Choosing operators to bound an observable: 6 electrons in 5 orbitals of pyrrolidine with its N–H12 bond stretched to 1.15 Å

Pyrrolidine (C₄H₉N, SMILES C1CCNC1, with its heavy atoms numbered from the left), with its N–H12 bond stretched from 1.02 to 1.15 Å. Bond lengths in Å: C2–C3 1.54. We keep 6 electrons in 5 delocalized RHF/6-31G orbitals, named by their main parts, and freeze the other 34. Filled in the mean field: 1 = σ(C2–C3) − σ(N–H12) − sp(N), 2 = σ(C2–C3) + σ(N–H12), 3 = σ(N–H12) − sp(N). Empty: 4 = σ*(N–H12), 5 = σ*(C2–C3).

Let a_p and b_p remove an up and a down electron from orbital p, and E_pq = a_p†a_q + b_p†b_q. Then H = Σ h_pq E_pq + ½ Σ (pq|rs) (E_pq E_rs − δ_qr E_ps) is defined by these rounded integrals, with h_pq = h_qp and (pq|rs) = (qp|rs) = (rs|pq). Any others are set to zero. That can drop small repulsion integrals, apart from their mean field, which we add to h. With that and the rounding, this H is only a model of the active space. Energies are in millihartree.
h11 = −2880, h22 = −2440, h33 = −2563, h44 = −2051, h55 = −1483, h12 = 139, h13 = −73, h14 = 322, h23 = −86, h24 = −146, h25 = 90, h34 = −53, h35 = −83, h45 = −41
(11|11) = 613, (11|22) = 333, (11|33) = 507, (11|44) = 588, (11|55) = 285, (22|22) = 569, (22|33) = 307, (22|44) = 294, (22|55) = 561, (33|33) = 620, (33|44) = 489, (33|55) = 280, (44|44) = 640, (44|55) = 244, (55|55) = 603
(12|12) = 84, (13|13) = 72, (14|14) = 133, (15|15) = 18, (23|23) = 31, (24|24) = 26, (25|25) = 128, (34|34) = 49, (35|35) = 16
(11|12) = −108, (11|13) = 16, (11|14) = −71, (11|23) = 45, (11|24) = 24, (11|25) = −24, (11|34) = −19, (11|35) = 33, (11|45) = 21, (22|12) = 94, (22|13) = −33, (22|14) = −24, (22|23) = −55, (22|35) = −16, (22|45) = −18, (33|12) = −62, (33|13) = 82, (33|14) = −102, (33|23) = 50, (33|24) = 49, (33|25) = −21, (33|34) = 45, (33|35) = 49, (33|45) = 16, (44|12) = −122, (44|13) = −15, (44|14) = −24, (44|23) = 63, (44|25) = −21, (44|34) = −20, (44|35) = 33, (44|45) = 31, (55|12) = 111, (55|13) = −27, (55|14) = −24, (55|23) = −63, (55|34) = 19, (55|35) = −23, (55|45) = −25
(12|23) = −41, (12|34) = 15, (12|35) = −17, (12|45) = −17, (13|14) = −45, (13|24) = 18, (14|24) = −55, (14|34) = −43, (14|35) = −16, (15|25) = 44, (24|34) = 25, (25|35) = −31

E₀ is the lowest energy of this finite-basis H for 6 electrons with total spin 0. ⟨H⟩ is linear in the moments γ_pq = ⟨E_pq⟩ and Γ(pq|rs) = ⟨E_pq E_rs⟩ − δ_qr γ_ps, the spin-free one- and two-electron reduced density matrices (RDMs). As H is real, we can take the state to be real, with γ_pq = γ_qp and Γ(pq|rs) = Γ(rs|pq) = Γ(qp|sr). Minimizing ⟨H⟩ over all values of the moments that meet a chosen set of necessary conditions is a semidefinite program, and gives a lower bound (the variational 2-RDM method, or bootstrap).

Our operators are the excitations E_pq, the triplet excitations M_pq = √6 b_p†a_q, the singlet pairs S_pq = b_q a_p + b_p a_q, the triplet pairs T_pq = √6 a_q a_p, the hole pairs S† and T†, and c_p = √2 a_p and c†. The square roots only clear fractions. Averaging a state over all directions of its spin leaves γ and Γ unchanged, so we always do so, for trial states too. Then γ and Γ determine the averages of our operators' products. Normal ordering gives
⟨E_pq†E_rs⟩ = δ_pr γ_qs + Γ(qp|rs)
⟨M_pq†M_rs⟩ = 3δ_pr γ_qs − Γ(qp|rs) − 2Γ(qs|rp)
⟨S_pq†S_rs⟩ = Γ(pr|qs) + Γ(ps|qr)
⟨T_pq†T_rs⟩ = Γ(pr|qs) − Γ(ps|qr)
For holes, add 2δ_pq w_rs + 2δ_rs w_pq − δ_ps w_rq − δ_rq w_ps to each Γ(pq|rs), where w = δ − γ.

The N-representability conditions that we impose are:
- Sum rules, two for the number of electrons and one for the total spin: Σ γ_pp = 6, Σ_r Γ(pq|rr) = 5γ_pq and Σ_r Γ(pr|rq) = −γ_pq.
- Box bounds: 0 ≤ γ_pp ≤ 2, 0 ≤ Γ(pp|qq) ≤ 4, and any other γ is within ±1 and Γ within ±2.
- ⟨A†A⟩ ≥ 0 for each single operator A above.
- The square O†O has ⟨O†O⟩ ≥ 0 for every real combination O of the operators in a chosen basis, so that their moment matrix ⟨A†B⟩ is positive semidefinite. It has a block for each type of operator, and the constant 1 counts as type E. Complete blocks give the P (S, T), Q (S†, T†) and G (E, M) conditions.

This H is small enough to diagonalize, so we do that first. To make a trial state, we take the main kets of the exact lowest state, and optimize and round their amplitudes. This trial state, which we don't normalize, gives an upper bound. In its kets, pq creates the singlet pair a_p†b_q† + a_q†b_p†, and pp creates a_p†b_p†.
ψ = 500|11 22 33⟩ − 41|22 33 44⟩ − 36|11 33 55⟩ − 20|11 22 44⟩ − 18|12 33 44⟩ − 18|13 22 44⟩ + 12|12 33 55⟩ + 10|11 23 44⟩ − 10|11 23 55⟩ − 8|11 33 44⟩ − 5|22 33 55⟩ − 4|11 22 55⟩ + 4|14 22 35⟩ + 4|33 44 55⟩ + 2|11 44 55⟩ − 2|13 22 55⟩ + 2|13 44 55⟩ + 2|14 22 33⟩
Its energy is U ≈ −9784.761, and its correlation energy, counted from its first ket, is 35. The orbitals hold 1.98, 1.98, 1.99, 0.03 and 0.01 electrons, each rounded separately. By the gap we mean U minus the lower bound, and by a gain or loss a rise or fall of the lower bound. We also solve with complete blocks beforehand, and use that bound and E₀ to judge our progress and decide when to stop.

We want to bound X = γ44 in the lowest state with this number and spin. It is the number of electrons in orbital 4, and is 0.029 in ψ. That lowest state has ⟨H⟩ ≤ U, so we add that to the conditions, and find the least and the greatest X that they allow. We start from 25 operators, and add 18 by a greedy search for the energy's bound. That gives this basis:
Complete blocks: S, T
Block S†: all but S15†, S44† and S45†
Block T†: all but T12†, T14†, T35† and T45†

We first find the interval that complete blocks allow, so that we can stop if ours gets nearly as narrow. At each step we look for single operators or groups of up to three that would rule out the solution at either end, and shortlist them by cheap estimates that use ψ. We try each candidate by solving for both ends again, and keep the one that narrows the interval most per operator. Those that we show or work through are picked afterwards: the winner, the best for each end and for the energy, and a sample that favours the better ones. We give each with the lowest eigenvalue that its block would have at each end's solution, and with what it would gain for the energy's own lower bound. The ends are rounded outwards, and their rises and falls follow from the rounded ends. Choices are made before rounding, and ties or very near ties are broken arbitrarily. Gains, losses and computed bounds follow from the rounded gaps, so a very small gain or loss shows as zero. Moments, matrix entries, weights and other diagnostics are each rounded from unrounded values, so they can disagree in the last digits, or show as zero when small. Numbers are computed in floating point unless they are called proved. Proved bounds are also rounded outwards, and the proof rounds U up. By the minimizer we mean the optimal moments, taken near their analytic centre if they aren't unique.

Step 1. Now 0.002 ≤ X ≤ 0.312, and the gap is 42.9. We try 13 candidates, and show 7.
The solution with the greatest X has Γ(14|14) = −0.57 (−0.16 in ψ; coefficient 133 in ⟨H⟩, counting every term with this moment), Γ(11|11) = 1.90 (1.97 in ψ), γ11 = 1.94, γ44 = 0.31 and Γ(44|44) = 0.31. For O = S11† + 0.3 S44†,
⟨O†O⟩ = [4 − 4γ11 + 2Γ(11|11)] + 0.09[4 − 4γ44 + 2Γ(44|44)] + 1.2Γ(14|14) = 0.04 + 0.30 − 0.68 = −0.34, against 0.19 in ψ.
add | eigenvalue at the least X | at the greatest | rise of the least X | fall of the greatest | gain for the energy
E13, E24 | −0.029 | −0.69 | 0.000 | 0.008 | 1.2
E13, E24, E31 | −0.091 | −0.85 | 0.001 | 0.046 | 10.5
E24, E31 | −0.086 | −0.38 | 0.000 | 0.035 | 8.6
S15† | −0.17 | −0.38 | 0.000 | 0.018 | 3.9
S44† | −0.0035 | −0.52 | 0.000 | 0.110 | 9.7
S45† | −0.0020 | −0.069 | 0.000 | 0.009 | 2.1
T12† | −0.23 | −1.1 | 0.001 | 0.061 | 11.3
We keep S44†, which puts a singlet pair into σ*(N–H12).

Step 2. Now 0.002 ≤ X ≤ 0.202, and the gap is 33.2. We try 12 candidates, and show 4.
The solution with the greatest X has Γ(14|23) = 0.67 (0.00 in ψ; coefficient 0 in ⟨H⟩) and Γ(13|24) = −0.65 (0.00 in ψ; coefficient 36 in ⟨H⟩). For A = T12† and B = T34†,
⟨A†A⟩ = 6 − 3γ11 − 3γ22 + Γ(11|22) − Γ(12|21) = 0.02
⟨A†B⟩ = Γ(13|24) − Γ(14|23) = −1.32, ⟨B†B⟩ = 6 − 3γ33 − 3γ44 + Γ(33|44) − Γ(34|43) = 0.03
So O = A + B has ⟨O†O⟩ = −2.6, against less than 0.01 in ψ.
add | at the least | at the greatest | rise | fall | energy
E14, E32 | −0.090 | −0.58 | 0.001 | 0.053 | 10.9
M12, M35 | −0.26 | −0.25 | 0.000 | 0.003 | 1.6
M14, M32 | −0.089 | −0.42 | 0.001 | 0.034 | 10.3
T12† | −0.23 | −1.3 | 0.001 | 0.070 | 12.4
We keep T12†.

Step 3. Now 0.0035 ≤ X ≤ 0.1314, and the gap is 20.84. We try 13 candidates, and show 8.
The solution with the greatest X has Γ(12|43) = 0.57 (0.00 in ψ; coefficient 30 in ⟨H⟩) and Γ(13|42) = −0.57 (0.00 in ψ; coefficient 36 in ⟨H⟩). For A = T14† and B = T23†,
⟨A†A⟩ = 6 − 3γ11 − 3γ44 + Γ(11|44) − Γ(14|41) = 0
⟨A†B⟩ = Γ(12|43) − Γ(13|42) = 1.14, ⟨B†B⟩ = 6 − 3γ22 − 3γ33 + Γ(22|33) − Γ(23|32) = 0.09
So O = A − B has ⟨O†O⟩ = −2.2, against less than 0.01 in ψ.
add | at the least | at the greatest | rise | fall | energy
E13, E24 | −0.070 | −0.51 | 0.0002 | 0.0072 | 1.04
E13, E25 | −0.077 | −0.056 | 0.0010 | 0.0012 | 1.08
E35, E41 | −0.010 | −0.13 | 0.0007 | 0.0145 | 4.75
M12, M35 | −0.25 | −0.23 | 0.0011 | 0.0038 | 1.88
S15† | −0.17 | −0.17 | 0.0013 | 0.0106 | 3.24
S45† | −0.0038 | −0.076 | 0.0003 | 0.0110 | 2.67
T14† | −0.14 | −1.1 | 0.0005 | 0.0201 | 3.52
T45† | −0.0092 | −0.16 | 0.0005 | 0.0199 | 5.06
We keep T14†.

Step 4. Now 0.0040 ≤ X ≤ 0.1113, and the gap is 17.32. We try 11 candidates, and show 5.
The solution with the greatest X has Γ(14|35) = 0.56 (0.03 in ψ; coefficient −32 in ⟨H⟩) and Γ(11|33) = 3.80 (3.95 in ψ). For A = T13† and B = T45†,
⟨A†A⟩ = 6 − 3γ11 − 3γ33 + Γ(11|33) − Γ(13|31) = 0.01
⟨A†B⟩ = Γ(14|35) − Γ(15|34) = 0.87, ⟨B†B⟩ = 6 − 3γ44 − 3γ55 + Γ(44|55) − Γ(45|54) = 5.66
So O = A − 0.2B has ⟨O†O⟩ = −0.11, against 0.22 in ψ.
add | at the least | at the greatest | rise | fall | energy
E14, E53 | −0.013 | −0.11 | 0.0014 | 0.0091 | 5.50
E35, E41 | −0.011 | −0.12 | 0.0008 | 0.0141 | 5.18
S15† | −0.17 | −0.18 | 0.0015 | 0.0096 | 3.01
T35† | −0.049 | −0.046 | 0.0001 | 0.0024 | 0.27
T45† | −0.011 | −0.13 | 0.0006 | 0.0184 | 5.78
We keep T45†, which puts a triplet pair into σ*(N–H12) and σ*(C2–C3).

Step 5. Now 0.0046 ≤ X ≤ 0.0929, and the gap is 11.54. We try 9 candidates, and show 7.
The solution with the greatest X has Γ(13|52) = 0.12 (0.00 in ψ; coefficient 0 in ⟨H⟩), γ33 = 1.96, γ55 = 0.03, Γ(13|31) = −1.92 and Γ(25|52) = −0.02. For O = E25 − 0.9 E13,
⟨O†O⟩ = [γ55 + Γ(25|52)] + 0.81[γ33 + Γ(13|31)] − 1.8Γ(13|52) = 0.010 + 0.032 − 0.216 = −0.174, against 0.030 in ψ.
add | at the least | at the greatest | rise | fall | energy
E12, E35 | −0.074 | −0.040 | 0.0014 | 0.0010 | 0.80
E13, E25 | −0.073 | −0.093 | 0.0015 | 0.0058 | 1.70
M12, M32, M35 | −0.23 | −0.26 | 0.0015 | 0.0065 | 1.73
M12, M35 | −0.23 | −0.23 | 0.0015 | 0.0054 | 1.55
S15† | −0.16 | −0.18 | 0.0024 | 0.0116 | 2.81
S45† | −0.0049 | −0.035 | 0.0005 | 0.0067 | 1.69
T35† | −0.12 | −0.11 | 0.0004 | 0.0019 | 1.04
We keep S15†.

Step 6. Now 0.0070 ≤ X ≤ 0.0813, and the gap is 8.73. We try 9 candidates, and show 6.
The solution with the greatest X has Γ(14|35) = 0.305 (0.03 in ψ; coefficient −32 in ⟨H⟩), γ11 = 1.96, γ55 = 0.026, Γ(14|41) = −0.04 and Γ(35|53) = 0.002. For O = E35 − 0.2 E41,
⟨O†O⟩ = [γ55 + Γ(35|53)] + 0.04[γ11 + Γ(14|41)] − 0.4Γ(14|35) = 0.0280 + 0.0768 − 0.1220 = −0.0172, against 0.068 in ψ.
add | at the least | at the greatest | rise | fall | energy
E14, E41, E53 | −0.016 | −0.039 | 0.0025 | 0.0083 | 3.19
E14, E53 | −0.012 | −0.0076 | 0.0013 | 0.0003 | 1.16
E15, E32 | −0.041 | −0.020 | 0.0000 | 0.0000 | 0.00
E35, E41 | −0.012 | −0.020 | 0.0013 | 0.0014 | 0.69
S45† | −0.0061 | −0.026 | 0.0006 | 0.0056 | 1.28
T35† | −0.094 | −0.12 | 0.0006 | 0.0041 | 0.83
We keep S45†, which puts a singlet pair into σ*(N–H12) and σ*(C2–C3).

Step 7. Now 0.0076 ≤ X ≤ 0.0757, and the gap is 7.45. We try 9 candidates, and show 7.
The solution with the least X has Γ(22|44) = 0.01 (0.05 in ψ) and γ44 = 0.008 (0.029 in ψ). For A = M22, B = M44 and C = M21,
⟨A†A⟩ = 3γ22 − 3Γ(22|22) = 0
⟨A†B⟩ = −Γ(22|44) − 2Γ(24|42) = 0.005, ⟨B†B⟩ = 3γ44 − 3Γ(44|44) = 0
⟨A†C⟩ = 3γ12 − 3Γ(12|22) = −0.011, ⟨B†C⟩ = −Γ(12|44) − 2Γ(14|42) = 0.001, ⟨C†C⟩ = 3γ11 − 2Γ(11|22) − Γ(12|21) = 0.02
So O = A − 0.7B + 0.3C has ⟨O†O⟩ = −0.012, against 0.015 in ψ.
add | at the least | at the greatest | rise | fall | energy
E14, E35, E41 | −0.015 | −0.039 | 0.0018 | 0.0068 | 1.89
E14, E41, E53 | −0.015 | −0.028 | 0.0024 | 0.0067 | 2.56
E14, E53 | −0.011 | 0.0007 | 0.0012 | 0.0000 | 0.74
E25, E31, E44 | −0.035 | −0.036 | 0.0000 | 0.0000 | 0.01
E35, E41 | −0.011 | −0.013 | 0.0010 | 0.0009 | 0.37
M21, M22, M44 | −0.0078 | −0.000020 | 0.0003 | 0.0000 | 0.00
T35† | −0.084 | −0.11 | 0.0007 | 0.0046 | 0.95
We keep T35†, which puts a triplet pair into σ(N–H12) − sp(N) and σ*(C2–C3).

Step 8. Now 0.0083 ≤ X ≤ 0.0711, and the gap is 6.50. We try 17 candidates, and show 6.
The solution with the least X has Γ(22|44) = 0.01 (0.05 in ψ) and γ44 = 0.008 (0.029 in ψ). For A = M22, B = M44 and C = M21,
⟨A†A⟩ = 3γ22 − 3Γ(22|22) = 0
⟨A†B⟩ = −Γ(22|44) − 2Γ(24|42) = 0.005, ⟨B†B⟩ = 3γ44 − 3Γ(44|44) = 0
⟨A†C⟩ = 3γ12 − 3Γ(12|22) = −0.010, ⟨B†C⟩ = −Γ(12|44) − 2Γ(14|42) = 0.002, ⟨C†C⟩ = 3γ11 − 2Γ(11|22) − Γ(12|21) = 0.02
So O = A − 0.8B + 0.4C has ⟨O†O⟩ = −0.014, against 0.017 in ψ.
add | at the least | at the greatest | rise | fall | energy
E14, E35, E41 | −0.014 | −0.027 | 0.0016 | 0.0039 | 1.40
E14, E41, E53 | −0.015 | −0.020 | 0.0026 | 0.0046 | 2.19
M11, M12, M55 | −0.000019 | −0.013 | 0.0000 | 0.0010 | 0.27
M12, M21, M22 | −0.0070 | −0.0034 | 0.0004 | 0.0001 | 0.12
M21, M22, M44 | −0.0073 | −0.0011 | 0.0002 | 0.0001 | 0.02
M25, M44, M52 | −0.000037 | −0.020 | 0.0000 | 0.0003 | 0.09
We keep E14, E41 and E53.

Step 9. Now 0.0109 ≤ X ≤ 0.0665, and the gap is 4.31. We try 23 candidates, and show 7.
The solution with the least X has γ44 = 0.011 (0.029 in ψ) and Γ(14|35) = 0.11 (0.03 in ψ; coefficient −32 in ⟨H⟩). For A = E14, B = E32, C = E41 and D = E53,
⟨A†A⟩ = γ44 + Γ(14|41) = 0.01086
⟨A†B⟩ = Γ(14|23) = 0.00134, ⟨B†B⟩ = γ22 + Γ(23|32) = 0.0032
⟨A†C⟩ = Γ(14|14) = −0.0990, ⟨B†C⟩ = Γ(14|32) = −0.0002, ⟨C†C⟩ = γ11 + Γ(14|41) = 1.99
⟨A†D⟩ = Γ(14|35) = 0.1085, ⟨B†D⟩ = Γ(23|53) = −0.0003, ⟨C†D⟩ = Γ(14|53) = 0.002, ⟨D†D⟩ = γ33 + Γ(35|53) = 1.99
So O = A − 0.4B + 0.05C − 0.05D has ⟨O†O⟩ = −0.00051, against 0.011 in ψ.
add | at the least | at the greatest | rise | fall | energy
E15 | −0.00075 | −0.0024 | 0.0001 | 0.0002 | 0.00
E24 | −0.0020 | −0.0011 | 0.0001 | 0.0001 | 0.01
E32 | −0.00049 | −0.00013 | 0.0001 | 0.0001 | 0.00
E35 | −0.0077 | −0.016 | 0.0012 | 0.0029 | 0.54
E42 | −0.0013 | −0.0068 | 0.0005 | 0.0041 | 0.58
E54 | −0.000091 | −0.00044 | 0.0000 | 0.0001 | 0.01
M11, M12, M13 | 0.0035 | −0.010 | 0.0000 | 0.0005 | 0.01
We keep E42.

Step 10. Now 0.0114 ≤ X ≤ 0.0624, and the gap is 3.73. We try 24 candidates, and show 9.
The solution with the greatest X has Γ(14|35) = 0.13 (0.03 in ψ; coefficient −32 in ⟨H⟩) and Γ(14|25) = −0.07 (0.00 in ψ; coefficient 0 in ⟨H⟩). For A = E25, B = E35, C = E41 and D = E52,
⟨A†A⟩ = γ55 + Γ(25|52) = 0.0145
⟨A†B⟩ = Γ(25|53) = −0.0016, ⟨B†B⟩ = γ55 + Γ(35|53) = 0.0150
⟨A†C⟩ = Γ(14|25) = −0.068, ⟨B†C⟩ = Γ(14|35) = 0.130, ⟨C†C⟩ = γ11 + Γ(14|41) = 1.94
⟨A†D⟩ = Γ(25|25) = −0.157, ⟨B†D⟩ = Γ(25|35) = 0.044, ⟨C†D⟩ = Γ(14|52) = −0.01, ⟨D†D⟩ = γ22 + Γ(25|52) = 1.98
So O = A − 0.7B + 0.1C + 0.1D has ⟨O†O⟩ = −0.0063, against 0.019 in ψ.
add | at the least | at the greatest | rise | fall | energy
E11 | −0.00014 | −0.000027 | 0.0001 | 0.0000 | 0.00
E21 | −0.000024 | −0.000040 | 0.0001 | 0.0000 | 0.00
E25, E35, E52 | −0.019 | −0.032 | 0.0010 | 0.0015 | 0.35
E25, E52 | −0.015 | −0.025 | 0.0006 | 0.0006 | 0.20
E32 | −0.00077 | −0.000009 | 0.0001 | 0.0000 | 0.00
E35 | −0.0075 | −0.011 | 0.0010 | 0.0011 | 0.24
E43 | −0.00093 | −0.0077 | 0.0005 | 0.0058 | 0.52
E51 | −0.000028 | −0.000028 | 0.0001 | 0.0000 | 0.00
E52 | −0.00025 | −0.0023 | 0.0001 | 0.0002 | 0.01
We keep E43, which moves an electron from σ(N–H12) − sp(N) to σ*(N–H12).

Step 11. Now 0.0119 ≤ X ≤ 0.0566, and the gap is 3.21. We try 22 candidates, and show 9.
The solution with the greatest X has Γ(14|35) = 0.12 (0.03 in ψ; coefficient −32 in ⟨H⟩) and Γ(14|53) = 0.003 (−0.003 in ψ; coefficient −32 in ⟨H⟩). For A = E35, B = E14 and C = E41,
⟨A†A⟩ = γ55 + Γ(35|53) = 0.010
⟨A†B⟩ = Γ(14|53) = 0.0031, ⟨B†B⟩ = γ44 + Γ(14|41) = 0.040
⟨A†C⟩ = Γ(14|35) = 0.117, ⟨B†C⟩ = Γ(14|14) = −0.208, ⟨C†C⟩ = γ11 + Γ(14|41) = 1.95
So O = A − 0.6B − 0.1C has ⟨O†O⟩ = −0.0082, against 0.0058 in ψ.
add | at the least | at the greatest | rise | fall | energy
1 | −0.00016 | −0.00019 | 0.0000 | 0.0001 | 0.02
E24 | −0.0040 | −0.0038 | 0.0007 | 0.0005 | 0.19
E24, E25, E35 | −0.014 | −0.025 | 0.0017 | 0.0023 | 0.64
E25, E35, E52 | −0.019 | −0.032 | 0.0012 | 0.0018 | 0.45
E33 | −0.00016 | −0.00020 | 0.0000 | 0.0001 | 0.02
E35 | −0.0081 | −0.014 | 0.0010 | 0.0013 | 0.29
E55 | −0.0017 | −0.00050 | 0.0002 | 0.0002 | 0.12
M11, M44 | −0.0041 | −0.00086 | 0.0008 | 0.0000 | 0.12
M12, M44, M55 | −0.0094 | −0.0092 | 0.0006 | 0.0002 | 0.13
We keep E35, which moves an electron from σ*(C2–C3) to σ(N–H12) − sp(N).

Step 12. Now 0.0129 ≤ X ≤ 0.0553, and the gap is 2.918. We try 25 candidates, and show 7.
The solution with the greatest X has Γ(25|34) = −0.10 (0.00 in ψ; coefficient 0 in ⟨H⟩). For A = E25, B = E34, C = E43 and D = E52,
⟨A†A⟩ = γ55 + Γ(25|52) = 0.0159
⟨A†B⟩ = Γ(25|43) = 0.0041, ⟨B†B⟩ = γ44 + Γ(34|43) = 0.018
⟨A†C⟩ = Γ(25|34) = −0.096, ⟨B†C⟩ = Γ(34|34) = −0.128, ⟨C†C⟩ = γ33 + Γ(34|43) = 1.94
⟨A†D⟩ = Γ(25|25) = −0.157, ⟨B†D⟩ = Γ(25|34) = −0.096, ⟨C†D⟩ = Γ(25|43) = 0.00, ⟨D†D⟩ = γ22 + Γ(25|52) = 1.98
So O = A + 0.7B + 0.1C + 0.1D has ⟨O†O⟩ = −0.012, against 0.016 in ψ.
add | at the least | at the greatest | rise | fall | energy
1 | −0.00036 | −0.00021 | 0.0001 | 0.0001 | 0.016
E12 | −0.00077 | −0.0024 | 0.0000 | 0.0000 | 0.057
E13 | −0.000027 | −0.000015 | 0.0000 | 0.0000 | 0.005
E22 | −0.00028 | −0.00017 | 0.0000 | 0.0000 | 0.010
E24 | −0.0030 | −0.0038 | 0.0006 | 0.0010 | 0.314
E25, E34, E52 | −0.0059 | −0.014 | 0.0003 | 0.0012 | 0.247
E52 | −0.000004 | −0.0011 | 0.0000 | 0.0000 | 0.003
We keep E24.

Step 13. Now 0.0135 ≤ X ≤ 0.0543, and the gap is 2.604. We try 23 candidates, and show 9.
The solution with the greatest X has Γ(45|54) = −0.018 (0.000 in ψ; coefficient 0 in ⟨H⟩) and Γ(24|35) = 0.12 (0.00 in ψ; coefficient 0 in ⟨H⟩). For A = E45, B = E35, C = E41 and D = E42,
⟨A†A⟩ = γ55 + Γ(45|54) = 0
⟨A†B⟩ = Γ(35|54) = 0.00193, ⟨B†B⟩ = γ55 + Γ(35|53) = 0.0143
⟨A†C⟩ = γ15 + Γ(14|45) = 0.001, ⟨B†C⟩ = Γ(14|35) = 0.109, ⟨C†C⟩ = γ11 + Γ(14|41) = 1.95
⟨A†D⟩ = γ25 + Γ(24|45) = 0.010, ⟨B†D⟩ = Γ(24|35) = 0.123, ⟨C†D⟩ = γ12 + Γ(14|42) = 0.00, ⟨D†D⟩ = γ22 + Γ(24|42) = 1.94
So O = A − 0.8B + 0.05C + 0.05D has ⟨O†O⟩ = −0.0017, against 0.023 in ψ.
add | at the least | at the greatest | rise | fall | energy
1 | −0.0012 | −0.00046 | 0.0002 | 0.0001 | 0.055
E11 | −0.0013 | −0.00059 | 0.0002 | 0.0002 | 0.060
E15 | −0.0017 | −0.0037 | 0.0001 | 0.0002 | 0.007
E15, E34 | −0.0035 | −0.0091 | 0.0006 | 0.0014 | 0.267
E15, E45 | −0.0017 | −0.0071 | 0.0001 | 0.0007 | 0.091
E31 | −0.000039 | −0.00025 | 0.0001 | 0.0001 | 0.014
E34 | −0.0028 | −0.0059 | 0.0004 | 0.0009 | 0.194
E45 | −0.00084 | −0.0013 | 0.0001 | 0.0001 | 0.045
E52 | −0.00089 | −0.0010 | 0.0001 | 0.0002 | 0.040
We keep E34, which moves an electron from σ*(N–H12) to σ(N–H12) − sp(N).

Step 14. Now 0.0139 ≤ X ≤ 0.0534, and the gap is 2.410. We try 23 candidates, and show 10.
The solution with the greatest X has Γ(45|54) = −0.018 (0.000 in ψ; coefficient 0 in ⟨H⟩). For A = E45, B = E34 and C = E42,
⟨A†A⟩ = γ55 + Γ(45|54) = 0
⟨A†B⟩ = Γ(34|54) = 0.0014, ⟨B†B⟩ = γ44 + Γ(34|43) = 0.017
⟨A†C⟩ = γ25 + Γ(24|45) = 0.013, ⟨B†C⟩ = Γ(24|34) = −0.05, ⟨C†C⟩ = γ22 + Γ(24|42) = 1.95
So O = A − 0.1B − 0.01C has ⟨O†O⟩ = −0.00028, against 0.015 in ψ.
add | at the least | at the greatest | rise | fall | energy
1 | −0.0018 | −0.0013 | 0.0003 | 0.0007 | 0.152
E23 | −0.000009 | −0.00060 | 0.0000 | 0.0002 | 0.010
E25, E52 | −0.013 | −0.012 | 0.0005 | 0.0016 | 0.233
E32 | −0.00066 | −0.00026 | 0.0000 | 0.0001 | 0.033
E33 | −0.0019 | −0.0015 | 0.0003 | 0.0007 | 0.159
E45 | −0.000062 | −0.00090 | 0.0000 | 0.0002 | 0.011
E51 | −0.0045 | −0.0033 | 0.0004 | 0.0004 | 0.157
E54 | −0.0019 | −0.0016 | 0.0001 | 0.0002 | 0.042
M11, M44 | −0.0038 | 0.0018 | 0.0005 | 0.0000 | 0.050
M44, M55 | −0.010 | −0.0045 | 0.0002 | 0.0003 | 0.107
We keep E25 and E52.

Step 15. Now 0.0144 ≤ X ≤ 0.0518, and the gap is 2.177. We try 22 candidates, and show 7.
The solution with the least X has γ44 = 0.014 (0.029 in ψ) and Γ(45|54) = −0.011 (0.000 in ψ; coefficient 0 in ⟨H⟩). For A = E54, B = E24, C = E34 and D = E53,
⟨A†A⟩ = γ44 + Γ(45|54) = 0.00353
⟨A†B⟩ = Γ(24|45) = 0.00439, ⟨B†B⟩ = γ44 + Γ(24|42) = 0.0087
⟨A†C⟩ = Γ(34|45) = −0.00214, ⟨B†C⟩ = Γ(24|43) = 0.0001, ⟨C†C⟩ = γ44 + Γ(34|43) = 0.0044
⟨A†D⟩ = γ34 + Γ(35|54) = −0.005, ⟨B†D⟩ = Γ(24|35) = 0.070, ⟨C†D⟩ = Γ(34|35) = −0.013, ⟨D†D⟩ = γ33 + Γ(35|53) = 1.99
So O = A − 0.7B + 0.5C + 0.03D has ⟨O†O⟩ = −0.0013, against 0.031 in ψ.
add | at the least | at the greatest | rise | fall | energy
E11 | −0.0024 | −0.0022 | 0.0005 | 0.0012 | 0.206
E31 | −0.0011 | −0.0018 | 0.0001 | 0.0005 | 0.100
E44 | −0.0021 | −0.0029 | 0.0002 | 0.0003 | 0.109
E51 | −0.0044 | −0.0039 | 0.0009 | 0.0012 | 0.298
E54 | −0.0016 | −0.00066 | 0.0001 | 0.0002 | 0.039
M14, M44 | −0.0022 | 0.0001 | 0.0003 | 0.0000 | 0.037
M34, M44 | −0.0014 | −0.0042 | 0.0002 | 0.0002 | 0.065
We keep E51.

Step 16. Now 0.0153 ≤ X ≤ 0.0506, and the gap is 1.879. We try 23 candidates, and show 6.
add | at the least | at the greatest | rise | fall | energy
E11 | −0.0021 | −0.0020 | 0.0006 | 0.0013 | 0.204
E13 | −0.0015 | −0.0019 | 0.0002 | 0.0003 | 0.073
E15 | −0.0022 | −0.0039 | 0.0008 | 0.0017 | 0.269
E21 | −0.00068 | −0.0015 | 0.0001 | 0.0003 | 0.057
E31 | −0.00037 | −0.0019 | 0.0001 | 0.0005 | 0.078
E33 | −0.0020 | −0.0019 | 0.0006 | 0.0013 | 0.199
We keep E15.

Step 17. Now 0.0161 ≤ X ≤ 0.0489, and the gap is 1.610. We try 22 candidates, and show 8.
The solution with the greatest X has Γ(12|51) = −0.012 (0.000 in ψ; coefficient 0 in ⟨H⟩) and Γ(15|53) = −0.007 (−0.001 in ψ; coefficient 0 in ⟨H⟩). For A = E15, B = E35, C = E12 and D = E14,
⟨A†A⟩ = γ55 + Γ(15|51) = 0.00769
⟨A†B⟩ = Γ(15|53) = −0.00656, ⟨B†B⟩ = γ55 + Γ(35|53) = 0.01002
⟨A†C⟩ = γ25 + Γ(12|51) = −0.00849, ⟨B†C⟩ = Γ(12|53) = −0.00139, ⟨C†C⟩ = γ22 + Γ(12|21) = 0.0270
⟨A†D⟩ = γ45 + Γ(14|51) = −0.0010, ⟨B†D⟩ = Γ(14|53) = −0.0045, ⟨C†D⟩ = γ24 + Γ(12|41) = −0.0011, ⟨D†D⟩ = γ44 + Γ(14|41) = 0.031
So O = A + 0.7B + 0.4C + 0.15D has ⟨O†O⟩ = −0.00051, against 0.0042 in ψ.
add | at the least | at the greatest | rise | fall | energy
E11 | −0.0013 | −0.0011 | 0.0005 | 0.0007 | 0.122
E11, E13, E22 | −0.0043 | −0.0047 | 0.0008 | 0.0016 | 0.223
E11, E22 | −0.0031 | −0.0043 | 0.0007 | 0.0015 | 0.219
E12 | −0.0033 | −0.0016 | 0.0001 | 0.0004 | 0.054
E23 | −0.00040 | −0.00058 | 0.0001 | 0.0001 | 0.012
E33 | −0.0013 | −0.0010 | 0.0005 | 0.0007 | 0.114
E55 | −0.00090 | −0.000011 | 0.0001 | 0.0000 | 0.010
M11, M44 | −0.0011 | 0.0045 | 0.0001 | 0.0000 | 0.000
We keep E11.

Step 18. Now 0.0166 ≤ X ≤ 0.0482, and the gap is 1.488. We try 21 candidates, and show 8.
The solution with the greatest X has Γ(15|53) = −0.007 (−0.001 in ψ; coefficient 0 in ⟨H⟩) and Γ(23|35) = 0.006 (0.000 in ψ; coefficient 0 in ⟨H⟩). For A = E35, B = E15, C = E32 and D = E41,
⟨A†A⟩ = γ55 + Γ(35|53) = 0.0094
⟨A†B⟩ = Γ(15|53) = −0.00721, ⟨B†B⟩ = γ55 + Γ(15|51) = 0.0080
⟨A†C⟩ = γ25 + Γ(23|35) = 0.00395, ⟨B†C⟩ = Γ(15|23) = 0.0010, ⟨C†C⟩ = γ22 + Γ(23|32) = 0.0075
⟨A†D⟩ = Γ(14|35) = 0.075, ⟨B†D⟩ = Γ(14|15) = −0.028, ⟨C†D⟩ = Γ(14|32) = 0.000, ⟨D†D⟩ = γ11 + Γ(14|41) = 1.95
So O = A + 0.8B − 0.6C − 0.03D has ⟨O†O⟩ = −0.0014, against 0.0039 in ψ.
add | at the least | at the greatest | rise | fall | energy
1 | −0.0018 | −0.0021 | 0.0002 | 0.0005 | 0.069
E12 | −0.0036 | −0.0013 | 0.0001 | 0.0004 | 0.047
E22 | −0.0026 | −0.0032 | 0.0002 | 0.0008 | 0.097
E32 | −0.0012 | −0.0017 | 0.0001 | 0.0004 | 0.035
E44 | −0.0026 | −0.00059 | 0.0001 | 0.0001 | 0.033
E45 | −0.0013 | −0.0022 | 0.0001 | 0.0002 | 0.026
M35, M44 | −0.0012 | 0.0031 | 0.0001 | 0.0000 | 0.000
M44, M55 | −0.0027 | −0.00047 | 0.0000 | 0.0000 | 0.016
We keep E22.

Step 19. Now 0.0168 ≤ X ≤ 0.0474, and the gap is 1.391. We try 20 candidates, and show 6.
add | at the least | at the greatest | rise | fall | energy
E13, E44, E55 | −0.0010 | −0.0031 | 0.0004 | 0.0008 | 0.091
E44, E55 | −0.00088 | −0.0026 | 0.0003 | 0.0005 | 0.063
E45 | −0.00020 | −0.0016 | 0.0001 | 0.0001 | 0.008
E54 | −0.00070 | −0.00023 | 0.0002 | 0.0001 | 0.015
E55 | −0.00040 | −0.00053 | 0.0002 | 0.0003 | 0.035
M15, M35, M55 | −0.0026 | −0.00092 | 0.0002 | 0.0000 | 0.017
We keep E55, which counts the electrons in σ*(C2–C3).

We have added 22 operators. We stop here to keep the program small. A greedy search for the energy's bound, in which we allow larger groups, would have added the same ones.
basis | least X | greatest X | energy's gap
chosen for X | 0.017 | 0.048 | 1.356
complete | 0.020 | 0.040 | 0.544

For a proof, we bound H + fX from below with our basis, where 1/|f| is about the multiplier of the energy condition at each end. The certificates, rounded to rational numbers and verified in exact arithmetic, prove that in every state with this number and spin:
⟨H⟩ + 240X ≥ −9780.67, so ⟨H⟩ ≤ −9784.76 gives X ≥ 0.017.
⟨H⟩ − 150X ≥ −9791.83, so ⟨H⟩ ≤ −9784.76 gives X ≤ 0.048.
So we have proved 0.017 ≤ X ≤ 0.048 in the lowest state of this H with this number and spin. The exact state from our earlier diagonalization has X ≈ 0.029.